Weighted clusters for the spin-1/2 Heisenberg model on the Shastry–Sutherland lattice, J = (1, 0.3)

Spins 1/2 sit on the infinite Shastry–Sutherland lattice (a square lattice with orthogonal diagonal dimers, equivalent to the tiling 3².4.3.4). Its 2D cell has four sites (A1 to A4), and A2(−1,0) is A2 shifted by (−1,0) cells. Each cell's ten bonds form two symmetry classes:
class 1, J₁ = 1: A1–A2, A1–A2(−1,0), A1–A3, A1–A3(0,1), A2–A4, A2–A4(0,1), A3–A4, A3–A4(−1,0) (making a connected net)
class 2, J₂ = 0.3: A1–A4(−1,1), A2–A3 (making dimers)
H = Σ J Sᵢ·Sⱼ counts each bond once, with ħ = 1. Bound the ground-state energy per site, e.

Bounds are rounded outwards (lower ones down, upper ones up), and a tiny safety margin can shift even round values. Unless stated otherwise, gaps and percentages come from the printed numbers.

Let c₁, c₂ be the means of ⟨S·S⟩ over each class. Then e = 2c₁ + 0.15 c₂. Adding angular momenta shows 4c₁ ≥ −3/2 on a four-arm star (A1, A2, A3, A2(−1,0), A3(0,1)) and 2c₁ + c₂ ≥ −3/4 on a triangle (A1, A2, A3). Multiplying by 0.425 and 0.15 and summing gives e ≥ −0.7500.

Any state bounds e from above. These repeat a unit along the given cell vectors, perhaps with commuting or disjoint gates on top, so that interval arithmetic can evaluate them on the infinite lattice.
optimized unit | repeated by | e ≤
four unentangled spins | (1,0) (0,1) | −0.4625 + 10⁻⁶
four spins with 10 commuting gates exp(−iθSᶻSᶻ), one a bond, in local axes | (1,0) (0,1) | −0.6072
one 16-site cluster | (2,0) (0,2) | −0.5942
one 16-site cluster joined by three 4-site gates | (2,0) (0,2) | −0.6320

For Anderson's cluster bound, spread one cell's total couplings, 8 for c₁ and 0.6 for c₂, over the matching terms in a cluster, to make an operator W. Averaged over its symmetry copies, ⟨W⟩ = 4e in the ground state, so e ≥ λ/4 for its lowest eigenvalue λ. The weights can be tuned, and other terms added with weights that cancel over equivalent places, since neither changes that average. These are six of 50 clusters tried with tuned weights, each the best trade-off of bound and simplicity in its size range, except III, picked as a weaker contrast:
I, A1 with four of its five neighbours: A1, A2, A3, A2(−1,0), A3(0,1)
II, a class-2 bond with its six neighbours: A1, A4(−1,1), A2(−1,0), A3(0,1), A2, A3, A2(−1,1), A3(−1,1)
III, a class-2 bond with four of its six neighbours and two further sites: A1, A4(−1,1), A2, A3, A2(−1,1), A3(−1,1), A4, A1(−1,1)
IV, A1 with its five neighbours and five further sites: A1, A4(−1,1), A2, A3, A4, A2(−1,0), A3(0,1), A4(−1,0), A4(0,1), A1(1,0), A1(0,−1)
V, A1 with its five neighbours and seven further sites: A1, A4(−1,1), A2, A3, A4, A2(−1,0), A3(0,1), A4(−1,0), A4(0,1), A1(1,0), A1(0,−1), A1(−1,0), A1(0,1)
VI, a triangle with its eight neighbours and three further sites: A1, A2, A3, A4, A4(−1,1), A1(1,−1), A2(−1,0), A3(0,1), A4(−1,0), A4(0,1), A1(1,0), A1(0,−1), A1(−1,0), A1(0,1)

The table has certified lower bounds on e, with the number of free weights in brackets. The gap is from a row's best bound to the best trial state's energy, relative to that energy's magnitude, 0.6320.
cluster | sites | bonds by class | equal weights | tuned weights | added pair terms | added four-site terms | gap | seconds
I | 5 | 4+1 | −0.7126 | −0.7126 (1) | none free | none free | 13% | <0.1
II | 8 | 8+3 | −0.7056 | −0.6961 (2) | none free | none free | 10% | 0.2
III | 8 | 8+3 | −0.9758 | −0.8516 (2) | none free | none free | 35% | 0.3
IV | 11 | 14+4 | −0.7178 | −0.6851 (8) | −0.6756 (19) | −0.6744 (156) | 6.7% | 41
V | 13 | 16+4 | −0.6902 | −0.6732 (9) | −0.6638 (28) | not run | 5.0% | 4
VI | 14 | 16+5 | −0.7069 | −0.6731 (10) | −0.6608 (33) | not run | 4.6% | 6
On VI, tuned weights close 45% of the gap from −0.7069 and added pair terms 16%. The 5 sites of I beat the 8 of III by 0.139.

Number the sites of V from 1 to 13. Each row's terms share its weight evenly.
for | terms | equal weight | mean in a ground state of that W | tuned weight
c₁ | 1–3, 1–4 | 1 | −0.309 | 2.06
c₁ | 1–6, 1–7 | 1 | −0.304 | 1.9
c₁ | 2–6, 2–7 | 1 | −0.360 | 0.6
c₁ | 3–5, 4–5 | 1 | −0.355 | 0.73
c₁ | 3–9, 4–8 | 1 | −0.360 | 0.75
c₁ | 3–10, 4–11 | 1 | −0.419 | 0.83
c₁ | 6–8, 7–9 | 1 | −0.372 | 0.52
c₁ | 6–12, 7–13 | 1 | −0.408 | 0.61
c₂ | 1–2 | 0.15 | 0.225 | 0.1
c₂ | 3–4 | 0.15 | 0.165 | 0.01
c₂ | 8–11, 9–10 | 0.3 | 0.228 | 0.49
Equal weights let c₁ be −0.419 on 3–10 but −0.304 on the equivalent 1–6. Tuning gives these two terms the weights 0.42 and 0.95, and both means become −0.352 in a mixture of the tuned W's lowest states. For total Sᶻ = 1/2, 3/2, 5/2, 7/2, 9/2, W's lowest levels are −2.6928, −2.6928, −2.6928, −2.1091, −1.3782, and no other sector goes below the least of them. With these rounded weights, interval Cholesky factorization proves W ≥ −2.6928, so e ≥ −0.6732.

That optimum still tells apart operators that the lattice makes equivalent. Added terms equalize the sets (a), (b) and (c) in turn, each the best of up to four tried, using nine of the 19 further free weights.
set | added terms | mean just before its turn | weight
(a) | S·S on 1–10, 1–11 | 0.176 | −0.468
(a) | S·S on 1–12, 1–13 | 0.182 | −0.064
(a) | S·S on 2–8, 2–9 | 0.228 | 0.251
(a) | S·S on 3–6, 4–7 | 0.192 | 0.055
(a) | S·S on 5–8, 5–9 | 0.228 | 0.226
(b) | S·S on 1–8, 1–9 | 0.206 | −0.244
(b) | S·S on 2–12, 2–13 | 0.229 | 0.296
(b) | S·S on 3–7, 4–6 | 0.209 | −0.32
(b) | S·S on 5–10, 5–11 | 0.236 | 0.268
(c) | S·S on 1–5 | 0.209 | −0.128
(c) | S·S on 6–7 | 0.211 | −0.184
(c) | S·S on 8–12, 9–13 | 0.235 | 0.312
The eleven earlier weights are now 1.807, 2.126, 0.825, 0.538, 0.481, 0.555, 0.776, 0.892, 0.151, 0.149, 0.3. With this rounding, W ≥ −2.6576, so e ≥ −0.6644, a gain of 0.0088. With unrounded weights, the three steps bring 57%, 28% and 16% of the gain (101% in all, owing to rounding). The table's −0.6638 comes from a separate certificate, with all 28 free weights tuned to seven decimals.

The best lower bound is the table's entry for VI with added pair terms, whose certificate isn't printed. So −0.6608 ≤ e ≤ −0.6320, which is 0.1695 to 0.1983 below the unentangled state's −0.4625. Diagonalizing 20 sites with periods (2,−1) (1,2) gives an uncertified −0.6590.
uncertified mean | optimum of cluster VI | best trial state | difference × coefficient in e
c₁ | −0.3457 | −0.3307 | 0.0300
c₂ | 0.2044 | 0.1963 | −0.0012
The last column adds up to 0.0288, which is cluster VI's gap.

Retuning cluster V, without added terms, at other values of J₂ gives these bounds, beside its uncertified means:
J₂ | e ≥ | c₁ | c₂
−0.3 | −0.7378 | −0.35 | 0.22
−0.1 | −0.7158 | −0.35 | 0.22
0.1 | −0.6942 | −0.35 | 0.21
0.5 | −0.6531 | −0.35 | 0.20
0.7 | −0.6344 | −0.35 | 0.18
1.1 | −0.6072 | −0.32 | 0.07
Used as a trial state at another J₂, the original ground state has energy e + (0.5 c₂)(J₂ − 0.3), which can't be below that row's bound. Since e ≤ −0.6320, J₂ = 1.1 gives c₂ ≥ (−0.6072 + 0.6320)/0.4 ≥ 0.062.